Casimir bounds for V₅ as a four-armed star

Sites 1, 3, 4 are V⁴⁺ (s = 1/2); sites 2, 5 are V³⁺ (s = 1). H = Σ J Sᵢ·Sⱼ over 4 bonds (model values, cm⁻¹):
J = 40 on 1–2, 1–3, 1–4, 1–5
Bound E₀, the lowest of its 72 energies, by splitting H into solvable pieces.

Bounds are rounded outwards (lower ones down, upper ones up). Gaps come from the printed bounds.

If H is a sum of pieces, E₀ is at least the sum of their lowest eigenvalues. S(A) sums the spins on the sites A, so S(A)² = Σ s(s+1) + 2Σ Sᵢ·Sⱼ. Two such spins of sizes a and b, coupled to c (written a ⊗ b → c), have S(A)·S(B) = [c(c+1) − a(a+1) − b(b+1)]/2.

Minimizing each bond, E₀ ≥ −2×40×(1/2)×(1 + 1) − 2×40×(1/2)×(1/2 + 1) = −140. That would need S₁·S(2,3,4,5) = −2×1 − 2×0.75 = −3.5, below its minimum −2.

A star is a site with some of its neighbours. A linear program shares the couplings among stars:
  40 S₁·S(2,3,4,5) ≥ −40×(1/2)×(3 + 1) = −80
So E₀ ≥ −80.

Any state's mean energy bounds E₀ from above. A collinear state with 2, 3, 4, 5 down satisfies every bond and gives −2×20 − 2×10 = −60. In a coupled state Sᵢ acts as gᵢS(A) (projection theorem), with g = 1 at first. Joining A to B adds the energy K times the product S(A)·S(B), where K = Σ J gᵢgⱼ over the bonds between them:
  Align S(2,3,4,5) to 3: g = 1/6 for s = 1/2 and 1/3 for s = 1.
  S₁ with S(2,3,4,5), 1/2 ⊗ 3 → 5/2: product (8.75 − 0.75 − 12)/2 = −2, K = 2×40×(1/3) + 2×40×(1/6) = 40, energy −80.
So E₀ ≤ −80, with S = 5/2.

method | certified E₀ | relative gap to −80.000
4 bonds | ≥ −140.000 | 75%
+ 11 stars | ≥ −80.000 | 0
SDP, ⟨O†O⟩ ≥ 0 for O linear in the spins (5 moments, <0.1 s) | ≥ −157.980 | 97.5%
SDP, O quadratic (16 moments, <0.1 s) | ≥ −80.0001 | <0.001%
collinear | ≤ −60.000 | 25%
coupled | ≤ −80.000 | 0

The bounds meet: E₀ = −80 cm⁻¹ exactly, and the coupled state minimizes every piece of the last split at once.